Is there a gap in a dipole-conserving chain of thin-torus type?

Each site of an infinite chain has the states |0⟩, |1⟩, |2⟩, and H = Σhᵢ, where hᵢ acts on 3 consecutive sites as P₁ + P₂, with orthogonal projectors on
P₁: 3|020⟩ − |101⟩
P₂: the span of |011⟩, |012⟩, |021⟩, |022⟩, |102⟩, |110⟩, |111⟩, |112⟩, |120⟩, |121⟩, |122⟩, |201⟩, |202⟩, |210⟩, |211⟩, |212⟩, |220⟩, |221⟩, |222⟩
Bound Δ, the infimum of the positive spectrum over all finite defects and domain walls between zero-energy states.

All bounds are rounded outwards (lower ones down, upper ones up). The percentage width comes from the printed bounds, as does the percentage after “at least”, which is rounded down.

The moves conserve the count N(1) + 2N(2). Up to period 3, the repeating patterns on which no term acts are 0 and 001.

Upper bounds. H maps a finite defect in such patterns only to other shapes and positions of it, and any positive level among these is at least Δ. A search of thousands of defects for low levels gave these examples:
- …000 1002 000…, …000 10101 000… and …000 2001 000… form a closed class, which stays in place. On it 10H = [[9,−3,0], [−3,2,−3], [0,−3,9]]. Here there is 1 zero mode, and the next level is 9/10.
- …000 20002 000…, …000 101002 000…, …000 200101 000…, …000 1010101 000… and …000 1002001 000… form a closed class, which stays in place. On it 10H = [[18,−3,−3,0,0], [−3,10,0,−3,0], [−3,0,10,−3,0], [0,−3,−3,3,−3], [0,0,0,−3,9]]. Here there is 1 zero mode, and the next level is at most 0.8650, a root of 500x³ − 2000x² + 2490x − 981.
- …000 2001002 000… belongs to a closed class of 8 shapes, which stays in place. Here there is 1 zero mode, and the next level is at most 0.8485, a root of 1000x³ − 3900x² + 4700x − 1791.

On 4 sites, h₁+h₂ splits the strings on which it acts into connected classes:
0011 (and 9 more with this spectrum): 1
0020 0101 (and 1 more with this spectrum): [[9,−3], [−3,1]]/10, eigenvalues 0, 1
0110 (and 47 more with this spectrum): 2
0201 1011 (and 3 more with this spectrum): [[19,−3], [−3,11]]/10, eigenvalues 1, 2

On 5 sites, h₁+h₂+h₃ has these classes:
00011 (and 25 more with this spectrum): 1
00020 00101 (and 2 more with this spectrum): [[9,−3], [−3,1]]/10, eigenvalues 0, 1
00110 (and 28 more with this spectrum): 2
00201 01011 (and 3 more with this spectrum): [[19,−3], [−3,11]]/10, eigenvalues 1, 2
01020 01101 (and 1 more with this spectrum): [[19,−3], [−3,21]]/10, characteristic polynomial 10x² − 40x + 39, eigenvalues (20 − √10)/10, (20 + √10)/10
01102 (and 119 more with this spectrum): 3
02001 10020 10101: [[9,0,−3], [0,9,−3], [−3,−3,2]]/10, eigenvalues 0, 9/10, 11/10
02002 10102 (and 1 more with this spectrum): [[9,−3], [−3,11]]/10, characteristic polynomial 10x² − 20x + 9, eigenvalues (10 − √10)/10, (10 + √10)/10
02011 10111 (and 11 more with this spectrum): [[29,−3], [−3,21]]/10, eigenvalues 2, 3
02020 02101 10120: [[28,−3,−3], [−3,21,0], [−3,0,21]]/10, eigenvalues 19/10, 21/10, 3

A short certificate, checked exactly, is M = 0.5{h₁,h₂} + 0.5{h₂,h₃} + {h₁,h₃} + ΣᵢΣ_P aᵢ(P) Pᵢ ≥ 0, where h = ΣP:
projector | a₁, a₂, a₃ | 1 − Σa
P₁ | 0.19, 0.01, 0.19 | 0.61
P₂ | 0.55, −0.69, 0.53 | 0.61
The anticommutators have total weight 1 at each distance up to 2, as in H², and farther terms commute and have products ≥ 0. So the translates of M add up to at most H² − 0.61H, and Δ ≥ 0.61. On the tightest classes of connected states on which a term acts, M is
00011 (and 12 more with this spectrum): 53/100
00020 00101 (and 1 more with this spectrum): [[171,−57], [−57,19]]/1000, eigenvalues 0, 19/100
00110 (and 13 more with this spectrum): 21/25
00200 01010: [[9,−3], [−3,1]]/1000, eigenvalues 0, 1/100
00201 01011 (and 1 more with this spectrum): [[1439,−303], [−303,631]]/1000, eigenvalues 53/100, 77/50
01020 01101: [[381,−657], [−657,1179]]/1000, characteristic polynomial 20000x² − 31200x + 351, eigenvalues 0.0113, 1.55
02001 10020 10101: [[171,90,−87], [90,171,−87], [−87,−87,58]]/1000, eigenvalues 0, 81/1000, 0.319
02002 10102: [[171,−357], [−357,749]]/1000, eigenvalues 0.000685, 0.919
02010 10110: [[381,−657], [−657,1159]]/1000, eigenvalues 0.00648, 1.53
02011 10111 (and 3 more with this spectrum): [[3711,−957], [−957,1159]]/1000, eigenvalues 21/25, 403/100
02020 02101 10120: [[3072,−927,−927], [−927,1179,90], [−927,90,1159]]/1000, eigenvalues 0.571, 1.08, 3.76
10200 11010 (and 1 more with this spectrum): [[1459,−303], [−303,651]]/1000, eigenvalues 11/20, 39/25
11000 (and 12 more with this spectrum): 11/20
20020 20101: [[171,−357], [−357,769]]/1000, characteristic polynomial 20000x² − 18800x + 81, eigenvalues 0.00433, 0.936

Lower bounds. Let εₘ be the least nonzero level of m consecutive terms with open ends. Terms more than 2 apart commute, so their products are ≥ 0, and ‖h‖ ≤ 1. Squaring the block and adding its translates, as Knabe did, then gives Δ ≥ (mεₘ − 2²)/(m − 2), which no length below makes positive. More flexibly, a semidefinite program makes Σᵢⱼhᵢhⱼ/(m − |i − j|) − γΣhᵢ/m + Y⊗1 − 1⊗Y ≥ 0 on the block, where Y acts on the excited states of m − 1 terms, within each class of strings that they connect. Over all translates Y cancels and only distant products are missing, so H² ≥ γH and Δ ≥ γ.
m | largest matrix | εₘ ≥ | in the class of | unknowns in Y | γ | seconds
3 | 3 | 0.6837 | 02002 | 72 | 0.799 | 0.6
4 | 4 | 0.6837 | 002002 | 247 | 0.799 | 2
5 | 5 | 0.6837 | 0002002 | 807 | 0.816 | 9

What mattered at m = 5. Each version of that inequality is limited by a worst block state (uncertified), whose products at distance 0, 1, … add up to about the best γ, in units of its energy. With Y = 0 it has 25, ≈0, 50, ≈0, 25% of its energy on successive terms (averaged over degenerate states), whereas Y forces equal shares.
version | % of its energy in the leading parts of h | products by distance | γ
Y = 0 | P₁: 50, P₂: 50 | 1.000, ≈0, −0.527, ≈0, ≈0 | 0.472
no products beyond distance 2 | P₁: 100 | 1.000, ≈0, −0.200 | 0.799
full | P₁: 100 | 1.000, ≈0, −0.185, ≈0, 0.001 | 0.816

So 0.816 ≤ Δ ≤ 0.8485, a width of 3.8% of the upper bound. The level ε₅ ≤ 0.6838, with 25, ≈0, 50, ≈0, 25% of its energy on successive terms (averaged over its degenerate states), lies at least 16% below Δ: the ends put it inside the bulk gap.